Slowest relaxation of a stirred mixture of 3 species

N particles react by
2A ⇌ A + C, k = 1 forward, 2 back
A + B ⇌ A + C, k = 1 forward, 3 back
B + C ⇌ 2C, k = 1 forward, 3 back
at rates k·nn′/N, or k·n(n − 1)/N for like reactants. Bound the master equation's least nonzero decay rate Δ, over all compositions, as N → ∞.

All bounds are rounded outwards (lower ones down, upper ones up). The percentage width comes from the printed bounds.

Write dp/dt = −Hp/N. Detailed balance holds at A:B:C = 2:3:1, so H is similar to a sum of positive terms hᵢⱼ, one for each pair of particles. Two particles: H = [[2,0,−2], [0,1,−3], [−2,−1,5]] on AA,AB,AC; H = [[1,−6], [−1,6]] on BC,CC; and H = 0 on any other pair. So a pair term has norm 7.

Upper bounds. The fractions obey a′ = −a² + 2ac, b′ = −ab + 3ac − bc + 3c², c′ = a² + ab − 5ac + bc − 3c². Near an equilibrium, linear observables are eigenfunctions up to an error of order 1/√N, so each nonzero eigenvalue x of the linearized dynamics is at least Δ. Among the species present, its matrix is minus the Jacobian. For absent species it is instead minus the rate matrix of one such particle in that background, which counts as lost when a reaction leaves two of them. For example, by composition A:B:C,
0:1:0 has [[1,0,0], [0,0,0], [0,0,1]], x(x − 1)² = 0, so Δ ≤ 1.
0:3:1 has [[2,0,0], [0,1,−3], [0,−1,3]]/4, x(2x − 1)(x − 1) = 0, so Δ ≤ 1/2.
2:3:1 has [[2,0,−4], [0,3,−9], [−2,−3,13]]/6, x(x² − 3x + 1) = 0, so Δ ≤ (3 − √5)/2 ≤ 0.3820.

Lower bounds. H² sums products of pair terms that coincide (≥ 0), share one particle (T) or are disjoint (R ≥ 0). If T + tR ≥ κH for n particles and some fixed t, averaging over the n-subsets of N particles gives T + tR(n − 3)/(N − 3) ≥ κH(N − 2)/(n − 2). For large N the left side is at most H², so Δ ≥ κ/(n − 2). For n = 3, κ is the least generalized eigenvalue away from the zero mode. On the classes of connected states on which H acts:
AAA,AAB,AAC,ABB,ABC,ACC: H = [[6,0,−4,0,0,0], [0,4,−6,0,−2,0], [−6,−2,12,0,0,−4], [0,0,0,2,−3,0], [0,−2,0,−2,7,−12], [0,0,−2,0,−2,16]], T = [[36,4,−44,0,0,16], [18,16,−60,0,−8,48], [−66,−20,116,0,10,−84], [0,0,0,2,−9,36], [0,−8,30,−6,40,−198], [12,8,−42,4,−33,182]], 4κ⁵ − 99κ⁴ + 729κ³ − 1598κ² + 512κ + 104 = 0, κ = −0.1390
BBC,BCC,CCC: H = [[2,−6,0], [−2,8,−18], [0,−2,18]], T = [[2,−18,108], [−6,56,−342], [4,−38,234]], κ² − 14κ + 1 = 0, κ = 7 − 4√3
That proves nothing.
For n = 4, t = 1, κ is the least generalized eigenvalue away from the zero mode. On the classes of connected states on which H acts:
the 10 states connected to AAAA: κ = −0.2234
BBBC,BBCC,BCCC,CCCC: H = [[3,−6,0,0], [−3,10,−18,0], [0,−4,21,−36], [0,0,−3,36]], T + R = [[6,−36,108,0], [−18,120,−432,648], [12,−96,474,−1800], [0,12,−150,1152]], (κ − 14)(κ² − 35κ + 6) = 0, κ = (35 − √1201)/2
That proves nothing.

Lower bounds on Δ as n grows. Knabe's version uses only the n-particle gap ε and the pair term's norm, and the other columns are κ/(n − 2):
n | largest matrix | gap ε of H ≥ | Knabe (ε − 7)/(n − 2) | t = 0 | t = 1 | t = 100 | seconds
3 | 6 | 1.674 | none | fails (≈ −0.14) | fails (≈ −0.14) | fails (≈ −0.14) | 0.01
4 | 10 | 1.803 | none | fails (≈ −0.13) | fails (≈ −0.11) | fails (≈ −0.057) | 0.01
5 | 15 | 1.937 | none | fails (≈ −0.11) | fails (≈ −0.088) | 0.0121 | 0.02
7 | 28 | 2.229 | none | fails (≈ −0.094) | fails (≈ −0.046) | 0.123 | 0.02
10 | 55 | 2.749 | none | fails (≈ −0.072) | 0.00496 | 0.241 | 0.03
15 | 120 | 3.885 | none | fails (≈ −0.048) | 0.0743 | 0.342 | 0.08
25 | 325 | 7.176 | 0.00765 | fails (≈ −0.019) | 0.181 | 0.3787 | 0.6

So 0.3787 ≤ Δ ≤ 0.3820, a width of 0.86% of the upper bound. A worst state (uncertified) at n = 25, t = 100 has mean composition 34:50:16%, against 33:50:17% for the best equilibrium above.